Josephson array at offset charge 1/2 on the diamond lattice: moment bootstrap

On the infinite diamond lattice, each site has a phase θ and an integer charge n = −i∂/∂θ. A site has 4 neighbours. With ν = n − 1/2 and θ_ij = θ_i − θ_j,
H = ½ Σ ν_i² − 0.2 Σ_⟨ij⟩ cos θ_ij.
Bound the ground-state energy per site, e.

Bounds and proved ranges are rounded outwards (lower ends down, upper ends up). Gaps come from the rounded bounds.

A first lower bound is an uncertainty relation. Let C + iS = 0.2 Σ_j exp i(θ − θ_j) around a site, so that C² + S² ≤ 0.64. For A = ν − i(0.6)S, A†A ≥ 0 reads ν² ≥ 0.6C − 0.36S². A site's energy is at least ½ν² − ½C ≥ 0.18C² − 0.2C − 0.1152, so e ≥ −0.171. Using instead ν² ≥ 1/4 and C ≤ 0.8 gives −0.275.

Trial states give the upper bounds −0.0177 from a mean-field product with ⟨n⟩ = 0.50 and |⟨exp iθ⟩| = 0.68; −0.0216 from a product of clusters of 4 sites.

The bootstrap works with the moments of a large periodic lattice's ground state, which stays a ground state when averaged over the space group, complex conjugation, the global phase and (θ, ν) → (−θ, −ν). Let 1 be a neighbour of site 0, with a prime for another such neighbour, and average over the choices. Products are Weyl-ordered. Then
e = ½⟨ν²⟩ − 0.4⟨cos(θ₀ − θ₁)⟩.
Minimizing this under constraints that the ground state obeys gives a lower bound. For any operators O, the matrix ⟨O†O′⟩ is positive (positivity), and ⟨[H, O]⟩ = 0 (stationarity). As no O can lower the energy, the matrix G(O, O′) = ½⟨O†[H, O′] + O′†[H, O]⟩ is positive too (stability). For example,
⟨[H, ν₀ exp i(θ₀ − θ₁)]⟩ = −0.1 − 0.3⟨cos(θ₁ − θ₁′)⟩ − ⟨ν₀ν₁ cos(θ₀ − θ₁)⟩ + ⟨ν₀² cos(θ₀ − θ₁)⟩ + 0.1⟨cos(2θ₀ − 2θ₁)⟩ + 0.3⟨cos(2θ₀ − θ₁ − θ₁′)⟩ = 0
G(ν, ν) = 0.4⟨cos(θ₀ − θ₁)⟩
G(exp(iθ), exp(iθ)) = 1/2
G(ν exp(iθ), ν exp(iθ)) = 1/8 + (3/2)⟨ν²⟩ + 0.4⟨cos(θ₀ − θ₁)⟩
G(exp(iθ), ν exp(iθ)) = 1/4 + ⟨ν²⟩

The first rung is positivity for the operators 1, ν₀, and ν_j and exp ±iθ_0j for the 4 neighbours j of site 0. Later rungs add stationarity and stability, which grow with the moments in use, and these groups of operators (not counting any that the first rung has):
phases (17 operators): exp iθ within two steps
far (36 operators): ν and exp iθ_ij on bonds with an end within one step
two-step (36 operators): exp iθ_ik for two-step paths ijk that contain site 0
doubles (44 operators): exp 2iθ_ij on bonds at site 0, and exp ±i(θ_ji + θ_jk) for paths ijk that contain site 0
kicks (26 operators): exp iθ_i times 1, ν_i, ν_j or exp iθ_ij on the same bonds
currents (16 operators): ν_i exp ±iθ_ij there
integers: ⟨O†N(N − 1)O′⟩ is positive for phase factors O, as N = n₀ or n₀ + n_j is a whole number
Each dual certificate is checked in interval arithmetic. Its residual is controlled by a priori bounds from ⟨ν²⟩ ≤ 1.1, which holds because e is at most the energy of n = 0.

Each row keeps the earlier constraints. Where there was a choice, the first column shows the gap that each candidate would leave, and the best was taken. Gaps to −0.0216 are relative to the best trial state's gain over the state n = 0, which is 1/8 + 0.0216 = 0.1466.
gap if added | added | moments | largest matrix | e ≥ | gap | seconds (other candidates excluded)
– | first rung | 7 | 14 | −0.1339 | 77% | 0.02
phases 77%, far 71%, two-step 61%, doubles 54%, kicks 46%, currents 46%, integers 69%, stationarity 77%, stability 77% | kicks | 18 | 26 | −0.0884 | 46% | 0.02
phases 43%, far 45%, two-step 44%, doubles 46%, currents 46%, integers 36%, stationarity 45%, stability 45% | integers | 31 | 26 | −0.0749 | 36% | 0.03
phases 32%, far 35%, two-step 35%, doubles 36%, currents 29%, stationarity 33%, stability 33% | currents | 32 | 30 | −0.0642 | 29% | 0.05
phases 23%, far 24%, two-step 22%, doubles 27%, stationarity 28%, stability 29% | two-step | 82 | 66 | −0.0544 | 22% | 0.07
phases 22%, far 21%, doubles 22%, stationarity 22%, stability 22% | far | 114 | 102 | −0.0517 | 21% | 0.2
phases 21%, doubles 19%, stationarity 19%, stability 20% | stationarity | 114 | 102 | −0.0499 | 19% | 0.1
phases 19%, doubles 19%, stability 19% | doubles | 183 | 146 | −0.0489 | 19% | 0.5
phases 19%, stability 18% | stability | 246 | 146 | −0.0478 | 18% | 0.7
– | phases | 254 | 146 | −0.0478 | 18% | 0.9
The last rung has 24 stationarity equations. Its gap is 32% without integers, 23% without currents, 21% without far, 19% without doubles, 19% without two-step, 19% without stability and still 18% without any one of stationarity, kicks or phases.

Some optimal moments of the first and last rungs follow. They are uncertified, and quantities at an optimum use their unrounded values. Extremizing a moment on the last rung, with the energy held below the best trial state's, proves a range for it. A dash marks a first-rung moment that isn't in e.
moment | first rung | last rung | proved range
⟨ν²⟩ | 0.15 | 0.31 | 0.27 to 0.41
⟨cos(θ₀ − θ₁)⟩ | 0.52 | 0.51 | 0.39 to 0.57
⟨ν₀ν₁⟩ | – | −0.05 | −0.13 to 0.06
⟨cos(2θ₀ − 2θ₁)⟩ | – | 0.05 | −0.02 to 0.11
At the last optimum, G(exp(iθ), ν exp(iθ))² ≤ G(exp(iθ), exp(iθ)) G(ν exp(iθ), ν exp(iθ)) reads 0.559² ≤ 0.500 × 0.790. In all, −0.0478 ≤ e ≤ −0.0216.

With kicks, integers, currents, two-step and far added, at other Josephson couplings:
factor | e ≥ | trial state's e | ⟨ν²⟩
1/4 | 0.0880 | 0.0965 | 0.249 to 0.291
1/2 | 0.045 | 0.063 | 0.249 to 0.349
2 | −0.283 | −0.231 | 0.27 to 0.74
4 | −0.831 | −0.778 | 0.42 to 1.04